Three-spin clusters in a Heisenberg magnet on a graph of nine sites and nine bonds

Site i has spin sᵢ and spin vector Sᵢ (ħ = 1). Enclose the lowest eigenvalue E₀ of
  (a) H = 6S₁·S₂ + 2S₂·S₃ + 2S₃·S₄ + 2S₃·S₅ + 3S₄·S₆ + 6S₅·S₇ + 6S₆·S₈ + 2S₆·S₉ + 6S₇·S₉, with all spins 1/2
  (b) H = 2S₁·S₂ + 4S₂·S₃ + 2S₃·S₄ + 2S₃·S₅ + 4S₄·S₆ + S₅·S₇ + 4S₆·S₈ + 2S₆·S₉ + 4S₇·S₉, with all spins 1/2
  (c) H = 4S₁·S₂ + 4S₂·S₃ + S₃·S₄ + 4S₃·S₅ + 4S₄·S₆ + 4S₅·S₇ + S₆·S₈ + S₆·S₉ + 4S₇·S₉, with all spins 1/2

Bounds are rounded outwards (lower ones down, upper ones up). Percentages come from the rounded numbers as printed.

(a) Giving each term its own lowest eigenvalue, E₀ ≥ −105/4. On the doublets of three spins ½, the swaps 2Sᵢ·Sⱼ + ½ act as reflections in mirrors 60° apart. So a cluster with couplings u, v, w has the levels −(u + v + w)/4 ± R/2, with R² = u² + v² + w² − uv − uw − vw, and a quartet at (u + v + w)/4. Split H into these parts:
  6S₁·S₂ + 2S₂·S₃ has R² = 36 + 4 − 12 = 28, minimum −2 − √7
  2S₃·S₄ + 2S₃·S₅ has R² = 4 + 4 − 4 = 4, minimum −2
  3S₄·S₆ + 4S₆·S₈ has R² = 9 + 16 − 12 = 13, minimum −7/4 − √13/2
  6S₅·S₇ + 6S₇·S₉ has R² = 36 + 36 − 36 = 36, minimum −6
  2S₆·S₈ + 2S₆·S₉ has R² = 4, minimum −2
The shared terms add up: 4 + 2 = 6 for S₆·S₈. So E₀ ≥ −55/4 − √7 − √13/2 ≥ −18.1986.

For an upper bound, take the state with
  S₅ + S₉ (spin 1) and S₇ coupled to spin 1/2 up, with scalar product −1 and ⟨S₅ᶻ⟩ = ⟨S₉ᶻ⟩ = 1/3, ⟨S₇ᶻ⟩ = −1/6
  the singlets S₁·S₂ = S₃·S₄ = S₆·S₈ = −3/4
In a group of sites at its largest spin p, Sᵢ acts as sᵢ/p times the group's spin, and an inner bond gives sᵢsⱼ. The moments follow from a rule: if spins p and q are coupled to total spin S with Sᶻ = S, the first has the mean z component [S(S+1) + p(p+1) − q(q+1)]/(2S + 2). A bond between separate factors of the state gives ⟨Sᵢᶻ⟩⟨Sⱼᶻ⟩. This gives ⟨H⟩ = 6·(−3/4) + 2·(−3/4) + 6·(−1/2) + 6·(−3/4) + 6·(−1/2) = −33/2 = −16.5.

Hence −18.1986 ≤ E₀ ≤ −16.5, a gap of 10% of the trial energy's depth below the spectrum's mean (at 0). Numerically (uncertified) E₀ ≈ −17.3280, so the lower bound has 51% of the slack.

(b) Term by term, E₀ ≥ −75/4. Split H into these parts:
  2S₁·S₂ + 2S₂·S₃ has R² = 4, minimum −2
  S₂·S₃ + S₃·S₄ has R² = 1 + 1 − 1 = 1, minimum −1
  S₂·S₃ + S₃·S₅ has R² = 1, minimum −1
  S₃·S₄ + S₃·S₅ has R² = 1, minimum −1
  4S₄·S₆ + 4S₆·S₈ has R² = 16 + 16 − 16 = 16, minimum −4
  S₅·S₇ + (4/3)S₇·S₉ has R² = 1 + 16/9 − 4/3 = 13/9, minimum −7/12 − √13/6
  2S₆·S₉ + (8/3)S₇·S₉ has R² = 4 + 64/9 − 16/3 = 52/9, minimum −7/6 − √13/3
Here 2 + 1 + 1 = 4 for S₂·S₃; 1 + 1 = 2 for S₃·S₄, S₃·S₅; 4/3 + 8/3 = 4 for S₇·S₉. So E₀ ≥ −43/4 − √13/2 ≥ −12.5528.

For an upper bound, take the state with
  S₁ + S₃ (spin 1) and S₂ + S₅ (spin 1) coupled to spin 0, with scalar product −2
  S₄ + S₈ (spin 1) and S₆ coupled to spin 1/2 up, with scalar product −1 and ⟨S₄ᶻ⟩ = ⟨S₈ᶻ⟩ = 1/3, ⟨S₆ᶻ⟩ = −1/6
  the singlet S₇·S₉ = −3/4
This gives ⟨H⟩ = 2·(−1/2) + 4·(−1/2) + 2·(−1/2) + 4·(−1/2) + 4·(−1/2) + 4·(−3/4) = −11.

Hence −12.5528 ≤ E₀ ≤ −11, a gap of 14% of the trial energy's depth below the spectrum's mean (at 0). Numerically E₀ ≈ −11.4197, so the lower bound has 73% of the slack.

(c) Term by term, E₀ ≥ −81/4. Split H into these parts:
  4S₁·S₂ + 3S₂·S₃ has R² = 16 + 9 − 12 = 13, minimum −7/4 − √13/2
  S₂·S₃ + (3/2)S₃·S₅ has R² = 1 + 9/4 − 3/2 = 7/4, minimum −5/8 − √7/4
  S₃·S₄ + (3/2)S₄·S₆ has R² = 7/4, minimum −5/8 − √7/4
  (5/2)S₃·S₅ + (5/3)S₅·S₇ has R² = 25/4 + 25/9 − 25/6 = 175/36, minimum −25/24 − 5√7/12
  (3/2)S₄·S₆ + S₆·S₈ has R² = 9/4 + 1 − 3/2 = 7/4, minimum −5/8 − √7/4
  S₄·S₆ + (2/3)S₆·S₉ has R² = 1 + 4/9 − 2/3 = 7/9, minimum −5/12 − √7/6
  (7/3)S₅·S₇ + (7/2)S₇·S₉ has R² = 49/9 + 49/4 − 49/6 = 343/36, minimum −35/24 − 7√7/12
  (1/3)S₆·S₉ + (1/2)S₇·S₉ has R² = 1/9 + 1/4 − 1/6 = 7/36, minimum −5/24 − √7/12
Here 3 + 1 = 4 for S₂·S₃; 3/2 + 5/2 = 4 for S₃·S₅; 3/2 + 3/2 + 1 = 4 for S₄·S₆; 5/3 + 7/3 = 4 for S₅·S₇; 2/3 + 1/3 = 1 for S₆·S₉; 7/2 + 1/2 = 4 for S₇·S₉. So E₀ ≥ −27/4 − 2√7 − √13/2 ≥ −13.8443.

For an upper bound, take 3a + b − c − d, where a = (1,2)(3,5)(4,6)(7,9), b = (1,9)(2,3)(4,6)(5,7), c = (1,2)(3,9)(4,6)(5,7), d = (1,5)(2,3)(4,6)(7,9) are products of singlets (↑↓ − ↓↑)/√2, with the free spin up. Between two of them, Sᵢ·Sⱼ is −3/4 or 3/4 times the overlap if their bonds link i to j in an odd or even number of steps, and otherwise 0. So
  ⟨a|H|a⟩ = (3/4)(−4 − 4 − 4 − 4) = −12
  ⟨a|b⟩ = 1/4, ⟨a|H|b⟩ = (3/16)(−4 − 4 − 4 − 4 − 4 − 4) = −9/2
  ⟨a|c⟩ = −1/2, ⟨a|H|c⟩ = (−3/8)(−4 − 4 − 4 − 4 − 4) = 15/2
  ⟨a|d⟩ = −1/2, ⟨a|H|d⟩ = (−3/8)(−4 − 4 − 4 − 4 − 4) = 15/2
  ⟨b|H|b⟩ = (3/4)(−4 − 4 − 4) = −9
  ⟨b|c⟩ = −1/2, ⟨b|H|c⟩ = (−3/8)(−4 − 4 − 4 − 4) = 6
  ⟨b|d⟩ = −1/2, ⟨b|H|d⟩ = (−3/8)(−4 − 4 − 4 − 4) = 6
  ⟨c|H|c⟩ = (3/4)(−4 − 4 − 4) = −9
  ⟨c|d⟩ = 1/4, ⟨c|H|d⟩ = (3/16)(−4 − 4 − 4 − 4 − 4 − 4) = −9/2
  ⟨d|H|d⟩ = (3/4)(−4 − 4 − 4) = −9
and ⟨H⟩ = [9·(−12) + 6·(−9/2) − 6·(15/2) − 6·(15/2) − 9 − 2·6 − 2·6 − 9 + 2·(−9/2) − 9]/[9 + 6·(1/4) − 6·(−1/2) − 6·(−1/2) + 1 − 2·(−1/2) − 2·(−1/2) + 1 + 2·(1/4) + 1] = −285/22 ≤ −12.9545.

Hence −13.8443 ≤ E₀ ≤ −12.9545, a gap of 6.9% of the trial energy's depth below the spectrum's mean (at 0). Numerically E₀ ≈ −13.1098, so the lower bound has 83% of the slack.